Weighted clusters for the spin-1/2 XY model in a field on an eight-coordinated hexagonal net, J = (1, 0.4), Δ = 0, h = 1

Spins 1/2 sit on an infinite eight-coordinated hexagonal net. Its 3D cell has three sites (A1 to A3), and A2(2,1,0) is A2 shifted by (2,1,0) cells. Each cell's twelve bonds form two symmetry classes:
class 1, J₁ = 1: A1–A2, A1–A2(2,1,0), A1–A3(0,0,1), A1–A3(1,−1,1), A2–A3, A2–A3(−1,−2,0) (making separate nets)
class 2, J₂ = 0.4: A1–A1(0,1,0), A1–A1(1,1,0), A2–A2(1,0,0), A2–A2(0,1,0), A3–A3(1,0,0), A3–A3(1,1,0) (making sheets)
H = Σ J (SˣᵢSˣⱼ + SʸᵢSʸⱼ + Δ SᶻᵢSᶻⱼ) − h Σ Sᶻᵢ counts each bond once, with Δ = 0, h = 1 and ħ = 1. Bound the ground-state energy per site, e.

Bounds are rounded outwards (lower ones down, upper ones up). Unless stated otherwise, gaps and percentages come from the printed numbers.

Let t₁, t₂ be the means of ⟨SˣSˣ + SʸSʸ⟩ over each class, z₁, z₂ those of ⟨SᶻSᶻ⟩ over each class and m that of ⟨Sᶻ⟩ over the sites. Then e = 2t₁ + 0.8 t₂ − m. Let each bond take the field (5/28)|J| from each end. One bond splits by its total Sᶻ, with levels −0.5, 0.5, −5/28, 5/28 in class 1; −0.2, 0.2, −1/14, 1/14 in class 2. Term by term, e ≥ −2 × 0.5 − 2 × 0.2 = −1.4000.

Any state bounds e from above. These repeat a unit along the given cell vectors, perhaps with commuting or disjoint gates on top, so that interval arithmetic can evaluate them on the infinite lattice.
optimized unit | repeated by | e ≤
nine unentangled spins | (1,2,0) (1,1,−1) (1,−1,0) | −0.6795
nine spins with 36 commuting gates exp(−iθSᶻSᶻ), one a bond, in local axes | (1,2,0) (1,1,−1) (1,−1,0) | −0.6993
one 9-site cluster | (1,2,0) (1,1,−1) (1,−1,0) | −0.6882
one 9-site cluster joined by one 4-site, one 3-site and one 2-site gate | (1,2,0) (1,1,−1) (1,−1,0) | −0.6949

For Anderson's cluster bound, spread one cell's total couplings, 6 for t₁, 2.4 for t₂, 0 for z₁, 0 for z₂ and −3 for m, over the matching terms in a cluster, to make an operator W. Averaged over its symmetry copies, ⟨W⟩ = 3e in the ground state, so e ≥ λ/3 for its lowest eigenvalue λ. The weights can be tuned, and other terms added with weights that cancel over equivalent places, since neither changes that average. These are six of 50 clusters tried with tuned weights, each the best trade-off of bound and simplicity in its size range, except V, picked as a weaker contrast:
I, a class-1 bond with four of its 14 neighbours: A1, A2, A2(1,0,0), A1(−1,−1,0), A1(−2,−1,0), A2(2,1,0)
II, a square with four of its 24 neighbours: A1, A2, A2(0,1,0), A1(0,1,0), A1(−1,0,0), A2(1,1,0), A1(−2,−1,0), A2(2,1,0)
III, a square with four of its 24 neighbours and two further sites: A1, A2, A2(1,0,0), A1(−1,−1,0), A1(−1,0,0), A1(0,−1,0), A2(0,−1,0), A2(1,1,0), A3(0,−1,0), A3(0,−1,1)
IV, A1 with its eight neighbours and three further sites: A1, A1(−1,−1,0), A1(0,−1,0), A1(0,1,0), A1(1,1,0), A2, A3(0,0,1), A2(2,1,0), A1(−1,0,0), A2(1,1,0), A2(1,0,0), A3(1,−1,1)
V, a class-2 square with eight of its 24 neighbours: A1, A1(0,1,0), A1(−1,0,0), A1(−1,−1,0), A2, A3(0,0,1), A2(1,1,0), A3(0,−1,1), A2(1,0,0), A2(0,1,0), A3(1,0,1), A3(−1,−1,1)
VI, A1 with its eight neighbours and four further sites: A1, A1(−1,−1,0), A1(0,−1,0), A1(0,1,0), A1(1,1,0), A2, A3(0,0,1), A2(2,1,0), A1(−1,0,0), A2(1,1,0), A2(1,0,0), A1(1,0,0), A3(1,−1,1)

The table has certified lower bounds on e, with the number of free weights in brackets. The gap is from a row's best bound to the best trial state's energy, relative to that energy's magnitude, 0.6993.
cluster | sites | bonds by class | equal weights | tuned weights | added pair terms | added three-site terms | gap | seconds
I | 6 | 4+2 | −0.9815 | −0.9355 (6) | none free | −0.9351 (11) | 34% | 0.2
II | 8 | 5+6 | −0.9058 | −0.8422 (13) | −0.8376 (17) | −0.8327 (45) | 19% | 0.9
III | 10 | 8+6 | −0.8569 | −0.8291 (8) | −0.8185 (12) | −0.8155 (36) | 17% | 2
IV | 12 | 7+9 | −0.9224 | −0.8005 (39) | −0.7825 (115)* | not run | 12% | 47
V | 12 | 8+12 | −0.9379 | −0.9082 (9) | −0.8264 (23) | −0.8237 (100) | 18% | 15
VI | 13 | 8+11 | −0.9075 | −0.7982 (22) | −0.7815 (60) | not run | 12% | 34
A * marks a search that stopped early. On VI, tuned weights close 52% of the gap from −0.9075 and added pair terms 8.0%. The 10 sites of III beat the 12 of V by 0.0082.

Number the sites of III from 1 to 10. Each row's terms share its weight evenly.
for | terms | equal weight | mean in a ground state of that W | tuned weight
t₁ | 1–2, 3–4 | 1.5 | −0.427 | −0.03
t₁ | 5–8, 6–7 | 1.5 | −0.297 | 1.42
t₁ | 5–10, 6–10, 7–9, 8–9 | 3 | −0.277 | 4.61
t₂ | 1–4, 2–3 | 0.8 | −0.128 | 0.63
t₂ | 1–6, 2–7, 3–8, 4–5 | 1.6 | −0.157 | 1.77
z₁ | 1–2, 3–4 | 0 | −0.179 | 0.3
z₁ | 5–8, 6–7 | 0 | −0.061 | 0.81
z₁ | 5–10, 6–10, 7–9, 8–9 | 0 | −0.054 | −1.11
z₂ | 1–4, 2–3 | 0 | −0.027 | −0.23
z₂ | 1–6, 2–7, 3–8, 4–5 | 0 | −0.022 | 0.23
m | 1, 2, 3, 4 | −1.2 | 0.033 | −0.47
m | 5, 6, 7, 8 | −1.2 | 0.133 | −1.91
m | 9, 10 | −0.6 | 0.167 | −0.62
Equal weights let t₁ be −0.427 on 1–2 but −0.277 on the equivalent 5–10. Tuning gives these two terms the weights −0.015 and 1.2, and both means become −0.277 in a mixture of the tuned W's lowest states. For total Sᶻ = 0, 1, 2, 3, 4, W's lowest levels are −2.3600, −2.4877, −2.4882, −2.4491, −2.0921, and no other sector goes below the least of them. With these rounded weights, interval Cholesky factorization proves W ≥ −2.4883, so e ≥ −0.8295. The table's −0.8291 comes from a separate certificate, with the weights tuned to seven decimals.

That optimum still tells apart operators that the lattice makes equivalent. Added terms equalize the sets (a) and (b) in turn.
set | added terms | mean just before its turn | weight
(a) | SˣSˣ + SʸSʸ on 1–3, 2–4 | 0.124 | −0.01
(a) | SˣSˣ + SʸSʸ on 1–8, 2–5, 3–6, 4–7 | 0.046 | −1.32
(a) | SˣSˣ + SʸSʸ on 1–10, 2–9, 3–9, 4–10 | 0.096 | 1.33
(b) | Sᶻ₁Sᶻ₃, Sᶻ₂Sᶻ₄ | 0.021 | 0.03
(b) | Sᶻ₁Sᶻ₈, Sᶻ₄Sᶻ₇, Sᶻ₂Sᶻ₅, Sᶻ₃Sᶻ₆ | 0.005 | −0.41
(b) | Sᶻ₁Sᶻ₁₀, Sᶻ₂Sᶻ₉, Sᶻ₃Sᶻ₉, Sᶻ₄Sᶻ₁₀ | 0.021 | 0.38
The 13 earlier weights are now 0.07, 1.82, 4.11, 0.62, 1.78, 0.18, 0.61, −0.79, −0.19, 0.19, −0.4, −2.02, −0.58. With this rounding, W ≥ −2.4563, so e ≥ −0.8188, a gain of 0.0107. With unrounded weights, the two steps bring 90% and 10% of the gain. The table's −0.8185 comes from a separate certificate, with the weights tuned to seven decimals.

The best lower bound is the table's entry for VI with added pair terms, whose certificate isn't printed. So −0.7815 ≤ e ≤ −0.6993, which is 0.0198 to 0.1020 below the unentangled state's −0.6795.
uncertified mean | optimum of cluster VI | best trial state | difference × coefficient in e
t₁ | −0.2655 | −0.2088 | 0.1134
t₂ | −0.1037 | −0.1018 | 0.0015
z₁ | −0.0178 | 0.0201 | 0.0000
z₂ | 0.0208 | 0.0364 | 0.0000
m | 0.1674 | 0.2002 | −0.0328
The last column adds up to 0.0821, which differs from cluster VI's gap of 0.0822 owing to rounding.

Retuning cluster IV, without added terms, at other values of h gives these bounds, beside some of its uncertified means:
h | e ≥ | m
0.25 | −0.7201 | 0.05
0.5 | −0.7371 | 0.09
0.75 | −0.7644 | 0.13
1.25 | −0.8474 | 0.22
1.5 | −0.9075 | 0.26
2 | −1.0541 | 0.33
Used as a trial state at another h, the original ground state has energy e + (−m)(h − 1), which can't be below that row's bound. Since e ≤ −0.6993, h = 2 gives m ≤ (−1.0541 + 0.6993)/(−1) ≤ 0.355 and h = 0.25 gives m ≥ (−0.7201 + 0.6993)/0.75 ≥ −0.028.